Closed-form bounds for the trityl radical in the Hubbard model

The molecule is C₁₉H₁₅, with the SMILES c1ccc([C](c2ccccc2)c2ccccc2)cc1. Its 19 carbons, numbered in that order, have one π orbital each, and the 21 bonds are 1–2–…–11, 12–13–14–15–16–17, 18–19, 1–19, 4–18, 5–12, 6–11 and 12–17. The Hamiltonian is H = −t Σ hᵢⱼ + U Σ nᵢ↑nᵢ↓, where hᵢⱼ = Σσ (c†ᵢσ cⱼσ + h.c.) hops along a bond. Here t = 1 and U = 2.4, so energies are in units of t.

We bracket E₀, the lowest energy of this finite lattice model with 19 π electrons, from the bond graph and its spectrum. Working figures are rounded, while bounds come from interval arithmetic.

Bounds are rounded outwards (lower ones down, upper ones up), and working figures to the nearest. Gaps and percentages come from the printed bounds, and a percentage after “at least” is rounded down.

The graph is bipartite, with the 10 atoms 1, 3, 5, 7, 9, 11, 13, 15, 17 and 18 on one sublattice and nine on the other, so by Lieb's theorem the ground state has spin 1/2. Its adjacency matrix A has one zero eigenvalue, and the others are ±x, where y = x² solves y⁹ − 21y⁸ + 183y⁷ − 867y⁶ + 2463y⁵ − 4371y⁴ + 4881y³ − 3333y² + 1272y − 208 = 0. So x = 2.3942, 2 (twice), 1.5060 and 1 (five times). Dropping the repulsion gives E₀ ≥ −2Σx ≥ −25.801.

Langer and Mattis's bound splits H − 11.4 by spin, into two copies of Tσ + 0.6Σsᵢ(nᵢσ − ½), where Tσ is one spin's hopping and sᵢ = 2nᵢ,−σ − 1 = ±1 is conserved. With s the diagonal matrix of those signs, each is at least −½tr√(A² + 0.36 − 0.6(As + sA)). Changing sign on one sublattice reverses only the last term, so by concavity it can be dropped:
E₀ ≥ 11.4 − tr√(A² + 0.36) ≈ 11.4 − 2(2.4682 + 2×2.0881 + 1.6211 + 5×1.1662) − 0.6 = −17.3930, and the certified bound is E₀ ≥ −17.393.

Counting closed walks avoids the eigenvalues. From tr A² = 42, Jensen's inequality gives E₀ ≥ 11.4 − 19√(42/19 + 0.36) ≥ −19.063. The graph has 21 bonds, 27 two-bond paths, 36 three-bond paths, four three-armed stars and three 6-cycles, so tr A⁴ = 2×21 + 4×27 = 150 and tr A⁶ = 2×21 + 12×27 + 6×36 + 12×4 + 12×3 = 666. The Gauss rule with these moments of y = x² has nodes at the roots of 181y² − 1059y + 912, 1.0494 and 4.8014, with weights 13.1202 and 5.8798. It can only overestimate √(y + 0.36), whose fourth derivative is negative, so E₀ ≥ −17.535, which recovers 91% of the 1.670 that Jensen lost.

For upper bounds, let the two spins fill the negative levels of −A with opposite staggered potentials ±Δ. At Δ = 0.4, with ω = √(x² + Δ²), each eigenvalue ±x contributes −x²/ω to the hopping energy and Δ/ω to the total staggered moment.

x | eigenvalues | ω | x²/ω | Δ/ω
2.3942 | 2 | 2.4274 | 2.3615 | 0.1648
2.0000 | 4 | 2.0396 | 1.9612 | 0.1961
1.5060 | 2 | 1.5582 | 1.4555 | 0.2567
1.0000 | 10 | 1.0770 | 0.9285 | 0.3714
0.0000 | 1 | 0.4000 | 0.0000 | 1.0000

The hopping energy is −24.7638, and the moment per atom is m = 0.33376. Each atom's double occupancy is (1 − mᵢ²)/4, and uneven moments only lower the total, so this spin-density wave's repulsion is at most 11.4(1 − m²) ≈ 10.1301, and E₀ ≤ −14.633. A self-consistent unrestricted determinant reaches −14.656, with |n↑ − n↓| = 0.47 (5), 0.35 (3, 7, 11, 13, 17, 18), 0.33 (1, 9, 15), 0.30 (2, 8, 10, 14, 16, 19) and 0.25 (4, 6, 12) on the atoms in brackets.

A product of singlets puts the six-electron ground state on the hexagons {1, 2, 3, 4, 18, 19}, {6, 7, 8, 9, 10, 11} and {12, 13, 14, 15, 16, 17} (at most −4.9928 each), and leaves one electron on atom 5. The other three bonds average to zero, so E₀ ≤ −14.978.

With the product of singlets, −17.393 ≤ E₀ ≤ −14.978, a gap of 16% of that state's binding energy from separate atoms. A matrix-product state of bond dimension 200 reaches −16.283, so at least 54% of that gap is on the upper side. The ground state is also a trial state at any other U′, with energy E₀ + (U′ − 2.4)D, where D = Σ⟨nᵢ↑nᵢ↓⟩. Langer and Mattis's bound is −23.661 at U′ = 0.5 and −13.031 at U′ = 4.5, so (−13.031 + 16.283)/2.1 ≤ D ≤ (−16.283 + 23.661)/1.9. The mean double occupancy D/19 therefore lies between 0.081 and 0.205.